Six quantum particles joined as the complete multipartite graph K(1, 2, 3): bounds from springs

Six distinguishable particles of mass 1 move in the two-dimensional continuum at zero total momentum. They are bonded along 12, 13, 14, 15, 16, 24, 25, 26, 34, 35, 36, and H = Σpᵢ²/2mᵢ + Σ_bonds v(r), with ħ = 1. Bound the ground-state energy E for v = −1/r and v = r⁶.

Bounds are rounded outwards (lower ones down, upper ones up), and the constants in their formulas in the safe direction. Percentages come from the printed numbers.

If the kinetic energy is at least Σap², with each p conjugate to its bond, then E is at least the sum of the lowest levels e(a) of ap² + v. The naive split divides each particle's 1/2m equally among its bonds. Any springs kr²/2 on the bonds give a split that wastes nothing: if their ground state has ⟨r²⟩ = D on a bond, then a = kD²/2 and p = Σₗ⟨rₗ·r⟩pₗ/⟨r²⟩ (optimized Hall–Post). In the tables D, a and e are rounded down in turn, and sums count each bond of a row. For k = 1 the normal modes' z = ω² solve (z − 3)²(z − 4)(z − 6)² = 0, and are 3, 3, 4, 6, 6, so Σω = ΣD ≈ 10.36.
bonds | naive a | D | a
12, 13 | 1/10 + 1/8 = 9/40 | 0.86237 | 0.37184
14, 15, 16 | 1/10 + 1/6 = 4/15 | 0.92923 | 0.43173
24, 25, 26, 34, 35, 36 | 1/8 + 1/6 = 7/24 | 0.97510 | 0.47541

For v = −1/r, scaling gives e(a) = −1/a. The best springs obey k ∝ 1/D^(3/2), solved by iteration (0.05 s) and rounded.
bond | naive e | e at k = 1 | tuned k | D | a | e
12 (×2) | −4.445 | −2.690 | 1 | 0.9123 | 0.4161 | −2.404
14 (×3) | −3.750 | −2.317 | 0.87 | 1.0039 | 0.4383 | −2.282
24 (×6) | −3.429 | −2.104 | 0.78 | 1.0798 | 0.4547 | −2.200
Summing over bonds gives E ≥ −40.714 (naive), −24.955 (k = 1) and −24.854 (tuned k). Parabolas α + 1.71 kr²/2 that touch v lie above it, so envelope theory gives Σα + Σω ≤ −18.631 + 9.499 × √1.71, and E ≤ −6.209. A Gaussian with variances sD has ⟨H⟩ ≤ 2.3747/s − 13.613/√s, so E ≤ −19.509 at s = 0.122. Write it as exp(−ρ²/4s). Any function of this hyperradius ρ sees at most −0.94988∇² − 39.722/ρ in 10 dimensions, the operator that reproduces those terms, so E ≤ −20.507. A sum of 50 Gaussians reaches −21.960 (7.6 s).
Thus −24.854 ≤ E ≤ −21.960. Relative to the best upper bound, the three splits fall short by 85%, 14% and 13%, and the envelope misses by 72%. Tuning the springs closes 3% of the gap left at k = 1.

For v = r⁶, scaling gives e(a) ≥ 2.60938 a^(3/4). The best springs obey k ∝ D², solved by iteration (0.05 s) and rounded.
bond | naive e | e at k = 1 | tuned k | D | a | e
12 (×2) | 0.852 | 1.2425 | 0.83 | 0.90289 | 0.33831 | 1.1575
14 (×3) | 0.968 | 1.3897 | 0.94 | 0.95752 | 0.43091 | 1.3878
24 (×6) | 1.035 | 1.4939 | 1 | 0.98820 | 0.48826 | 1.5241
Summing over bonds gives E ≥ 10.818 (naive), 15.6175 (k = 1) and 15.6230 (tuned k). Parabolas α + 2.42 kr²/2 that touch v lie below it, so envelope theory gives Σα + Σω ≥ −5.250 + 10.128 × √2.42, and E ≥ 10.505. A Gaussian with variances sD has ⟨H⟩ ≤ 2.5321/s + 475.01 s³, so E ≤ 16.444 at s = 0.205. Functions of its hyperradius see at most −1.0129∇² + 0.28275 ρ⁶ in 10 dimensions, so E ≤ 16.126. A sum of 50 Gaussians reaches 15.922 (2.9 s).
Thus 15.6230 ≤ E ≤ 15.922. Relative to the best upper bound, the three splits fall short by 32%, 1.9% and 1.9%, and the envelope misses by 34%. Tuning the springs closes 2% of the gap left at k = 1.